Single positivity conditions for spinless fermions on a graph of six sites and six bonds

The c are fermion operators, and n = c†c. There are N particles. Enclose the lowest eigenvalue E₀ of
  (a) H = 4n₁n₂ + 4n₂n₃ + 3n₃n₄ + 3n₃n₅ + 3n₄n₅ + 3n₅n₆ + (c†₁c₂ − c†₂c₃ − c†₃c₄ − c†₃c₅ + c†₄c₅ − c†₅c₆ + h.c.); N = 3
  (b) H = 8n₁n₂ + 8n₂n₃ + 8n₃n₄ + 8n₃n₅ + 8n₄n₅ + 8n₅n₆ − (c†₁c₂ + c†₂c₃ + c†₃c₄ + c†₃c₅ + c†₄c₅ + c†₅c₆ + h.c.); N = 2

Bounds are rounded outwards (lower ones down, upper ones up). Percentages come from the rounded numbers as printed.

(a) H is unchanged by complex conjugation. Average the ground state over the group that this generates, and write ≃ between operators that then have equal means. Then H ≃ 2c†₁c₂ − 2c†₂c₃ − 2c†₃c₄ − 2c†₃c₅ + 2c†₄c₅ − 2c†₅c₆ + 4n₁n₂ + 4n₂n₃ + 3n₃n₄ + 3n₃n₅ + 3n₄n₅ + 3n₅n₆. The aim is to write this as a constant plus positive multiples of operators P with ⟨P⟩ ≥ 0. Below, |A|² is A†A. The standard conditions D, Q and G are A†A for A made of cc, c†c† and c†c, while T1 and T2 are A†A + AA† for ccc and c†cc.

With inequalities on single sites and bonds, the operators are
  P₁ = n₁n₂ (D)
  P₂ = (1 − n₁)(1 − n₂) = 1 − n₁ − n₂ + n₁n₂ (Q)
  P₃ = |n₁(1 − n₂) + c†₁c₂|² = n₁ + n₂ − 2n₁n₂ + (c†₁c₂ + h.c.) ≃ n₁ + n₂ + 2c†₁c₂ − 2n₁n₂
  P₄ = n₂n₃ (D)
  P₅ = (1 − n₂)(1 − n₃) = 1 − n₂ − n₃ + n₂n₃ (Q)
  P₆ = |n₂(1 − n₃) − c†₂c₃|² = n₂ + n₃ − 2n₂n₃ − (c†₂c₃ + h.c.) ≃ n₂ + n₃ − 2c†₂c₃ − 2n₂n₃
  P₇ = n₃n₄ (D)
  P₈ = (1 − n₃)(1 − n₄) = 1 − n₃ − n₄ + n₃n₄ (Q)
  P₉ = |n₃(1 − n₄) − c†₃c₄|² = n₃ + n₄ − 2n₃n₄ − (c†₃c₄ + h.c.) ≃ n₃ + n₄ − 2c†₃c₄ − 2n₃n₄
  P₁₀ = n₃n₅ (D)
  P₁₁ = (1 − n₃)(1 − n₅) = 1 − n₃ − n₅ + n₃n₅ (Q)
  P₁₂ = |n₃(1 − n₅) − c†₃c₅|² = n₃ + n₅ − 2n₃n₅ − (c†₃c₅ + h.c.) ≃ n₃ + n₅ − 2c†₃c₅ − 2n₃n₅
  P₁₃ = n₄n₅ (D)
  P₁₄ = (1 − n₄)(1 − n₅) = 1 − n₄ − n₅ + n₄n₅ (Q)
  P₁₅ = |n₄(1 − n₅) + c†₄c₅|² = n₄ + n₅ − 2n₄n₅ + (c†₄c₅ + h.c.) ≃ n₄ + n₅ + 2c†₄c₅ − 2n₄n₅
  P₁₆ = n₅n₆ (D)
  P₁₇ = (1 − n₅)(1 − n₆) = 1 − n₅ − n₆ + n₅n₆ (Q)
  P₁₈ = |n₅(1 − n₆) − c†₅c₆|² = n₅ + n₆ − 2n₅n₆ − (c†₅c₆ + h.c.) ≃ n₅ + n₆ − 2c†₅c₆ − 2n₅n₆
Then H ≃ 5P₁ + P₂ + P₃ + 5P₄ + P₅ + P₆ + 4P₇ + P₈ + P₉ + 4P₁₀ + P₁₁ + P₁₂ + 4P₁₃ + P₁₄ + P₁₅ + 4P₁₆ + P₁₇ + P₁₈ − 6, so E₀ ≥ −6.

Allowing triangles too, the new operators are
  P₁₉ = Σn − 3 (mean 0)
  P₂₀ = |2n₅(1 − n₆) − c†₅c₆|² = 4n₅ + n₆ − 5n₅n₆ − (2c†₅c₆ + h.c.) ≃ 4n₅ + n₆ − 4c†₅c₆ − 5n₅n₆
  P₂₁ = |3n₅(1 − n₆) − c†₅c₆|² = 9n₅ + n₆ − 10n₅n₆ − (3c†₅c₆ + h.c.) ≃ 9n₅ + n₆ − 6c†₅c₆ − 10n₅n₆
  P₂₂ = |c₃ − c₄ − c₅|² = n₃ + n₄ + n₅ − (c†₃c₄ + c†₃c₅ − c†₄c₅ + h.c.) ≃ n₃ + n₄ + n₅ − 2c†₃c₄ − 2c†₃c₅ + 2c†₄c₅
  P₂₃ = n₃n₄n₅ + (1 − n₃)(1 − n₄)(1 − n₅) = 1 − n₃ − n₄ − n₅ + n₃n₄ + n₃n₅ + n₄n₅ (T1)
Then 7H ≃ 21P₁ + 21P₂ + 7P₃ + 35P₄ + 7P₅ + 7P₆ + 24P₁₆ + 17P₁₇ + 14P₁₉ + 2P₂₀ + P₂₁ + 7P₂₂ + 21P₂₃ − 24, so E₀ ≥ −24/7 ≥ −3.4286.

For an upper bound, take the state (unnormalized; a ket lists its sites' occupations, and its own creation operators stand in the order of those sites):
  |110001⟩ − |101100⟩ + 2|101010⟩ + 5|101001⟩ + 2|100110⟩ + 6|100101⟩ − |011010⟩ − 2|011001⟩ − 2|010110⟩ − 6|010101⟩ + |010011⟩ − |001101⟩ on sites 1, 2, 3, 4, 5 and 6, with ⟨c†₁c₂⟩ = −26/59, ⟨c†₂c₃⟩ = 11/118, ⟨c†₃c₄⟩ = 24/59, ⟨c†₃c₅⟩ = 0, ⟨c†₄c₅⟩ = −4/59, ⟨c†₅c₆⟩ = 18/59, ⟨n₁n₂⟩ = ⟨n₅n₆⟩ = 1/118, ⟨n₂n₃⟩ = ⟨n₃n₅⟩ = 5/118, ⟨n₃n₄⟩ = 1/59, ⟨n₄n₅⟩ = 4/59
This gives 2·(−26/59) − 2·(11/118) − 2·(24/59) + 2·(−4/59) − 2·(18/59) = −155/59 from the hopping and 7·(1/118) + 7·(5/118) + 3·(1/59) + 3·(4/59) = 36/59 from the interaction. So ⟨H⟩ = −119/59 ≤ −2.0169.

Hence −3.4286 ≤ E₀ ≤ −2.0169, a gap of 54% of the energy that the trial state gains by hopping (2.627). Numerically (uncertified) E₀ ≈ −2.0899, so the lower bound has 95% of the slack.

(b) Average as before. Then H ≃ −2c†₁c₂ − 2c†₂c₃ − 2c†₃c₄ − 2c†₃c₅ − 2c†₄c₅ − 2c†₅c₆ + 8n₁n₂ + 8n₂n₃ + 8n₃n₄ + 8n₃n₅ + 8n₄n₅ + 8n₅n₆.

With inequalities on single sites and bonds, the operators are
  P₁ = 2 − Σn (mean 0)
  P₂ = n₁n₂ (D)
  P₃ = |n₁(1 − n₂) − c†₁c₂|² = n₁ + n₂ − 2n₁n₂ − (c†₁c₂ + h.c.) ≃ n₁ + n₂ − 2c†₁c₂ − 2n₁n₂
  P₄ = |2n₁(1 − n₂) − c†₁c₂|² = 4n₁ + n₂ − 5n₁n₂ − (2c†₁c₂ + h.c.) ≃ 4n₁ + n₂ − 4c†₁c₂ − 5n₁n₂
  P₅ = n₂n₃ (D)
  P₆ = |n₂(1 − n₃) − c†₂c₃|² = n₂ + n₃ − 2n₂n₃ − (c†₂c₃ + h.c.) ≃ n₂ + n₃ − 2c†₂c₃ − 2n₂n₃
  P₇ = n₃n₄ (D)
  P₈ = (1 − n₃)(1 − n₄) = 1 − n₃ − n₄ + n₃n₄ (Q)
  P₉ = |n₃(1 − n₄) − c†₃c₄|² = n₃ + n₄ − 2n₃n₄ − (c†₃c₄ + h.c.) ≃ n₃ + n₄ − 2c†₃c₄ − 2n₃n₄
  P₁₀ = n₃n₅ (D)
  P₁₁ = (1 − n₃)(1 − n₅) = 1 − n₃ − n₅ + n₃n₅ (Q)
  P₁₂ = |n₃(1 − n₅) − c†₃c₅|² = n₃ + n₅ − 2n₃n₅ − (c†₃c₅ + h.c.) ≃ n₃ + n₅ − 2c†₃c₅ − 2n₃n₅
  P₁₃ = n₄n₅ (D)
  P₁₄ = |n₄(1 − n₅) − c†₄c₅|² = n₄ + n₅ − 2n₄n₅ − (c†₄c₅ + h.c.) ≃ n₄ + n₅ − 2c†₄c₅ − 2n₄n₅
  P₁₅ = n₅n₆ (D)
  P₁₆ = |n₅(1 − n₆) − c†₅c₆|² = n₅ + n₆ − 2n₅n₆ − (c†₅c₆ + h.c.) ≃ n₅ + n₆ − 2c†₅c₆ − 2n₅n₆
  P₁₇ = |n₅(1 − n₆) − 2c†₅c₆|² = n₅ + 4n₆ − 5n₅n₆ − (2c†₅c₆ + h.c.) ≃ n₅ + 4n₆ − 4c†₅c₆ − 5n₅n₆
Then 3H ≃ 5P₁ + 31P₂ + P₃ + P₄ + 30P₅ + 3P₆ + 29P₇ + P₈ + 3P₉ + 27P₁₀ + 3P₁₁ + 3P₁₂ + 30P₁₃ + 3P₁₄ + 31P₁₅ + P₁₆ + P₁₇ − 14, so E₀ ≥ −14/3 ≥ −4.6667.

Allowing triangles too, the new operators are
  P₁₈ = |n₃(1 − n₄) − 2c†₃c₄|² = n₃ + 4n₄ − 5n₃n₄ − (2c†₃c₄ + h.c.) ≃ n₃ + 4n₄ − 4c†₃c₄ − 5n₃n₄
  P₁₉ = |c†₃ + c†₄ + c†₅|² = 3 − n₃ − n₄ − n₅ − (c†₃c₄ + c†₃c₅ + c†₄c₅ + h.c.) ≃ 3 − n₃ − n₄ − n₅ − 2c†₃c₄ − 2c†₃c₅ − 2c†₄c₅
Then 3H ≃ 5P₁ + 31P₂ + P₃ + P₄ + 30P₅ + 3P₆ + 29P₇ + 28P₁₀ + 2P₁₂ + 28P₁₃ + 2P₁₄ + 31P₁₅ + P₁₆ + P₁₇ + P₁₈ + P₁₉ − 13, so E₀ ≥ −13/3 ≥ −4.3334.

For an upper bound, take the state:
  5|101000⟩ + 6|100100⟩ + 7|100010⟩ + 4|100001⟩ + |011000⟩ + 5|010100⟩ + 6|010010⟩ + 4|010001⟩ + |001010⟩ + 2|001001⟩ + |000101⟩ on sites 1, 2, 3, 4, 5 and 6, with ⟨c†₁c₂⟩ = 31/70, ⟨c†₂c₃⟩ = 1/15, ⟨c†₃c₄⟩ = 37/210, ⟨c†₃c₅⟩ = 41/210, ⟨c†₄c₅⟩ = 12/35, ⟨c†₅c₆⟩ = 9/35, ⟨n₁n₂⟩ = ⟨n₃n₄⟩ = ⟨n₄n₅⟩ = ⟨n₅n₆⟩ = 0, ⟨n₂n₃⟩ = ⟨n₃n₅⟩ = 1/210
This gives −2·(31/70) − 2·(1/15) − 2·(37/210) − 2·(41/210) − 2·(12/35) − 2·(9/35) = −311/105 from the hopping and 16·(1/210) = 8/105 from the interaction. So ⟨H⟩ = −101/35 ≤ −2.8857.

Hence −4.3334 ≤ E₀ ≤ −2.8857, a gap of 49% of the energy that the trial state gains by hopping (2.962). Numerically E₀ ≈ −2.9343, so the lower bound has 97% of the slack.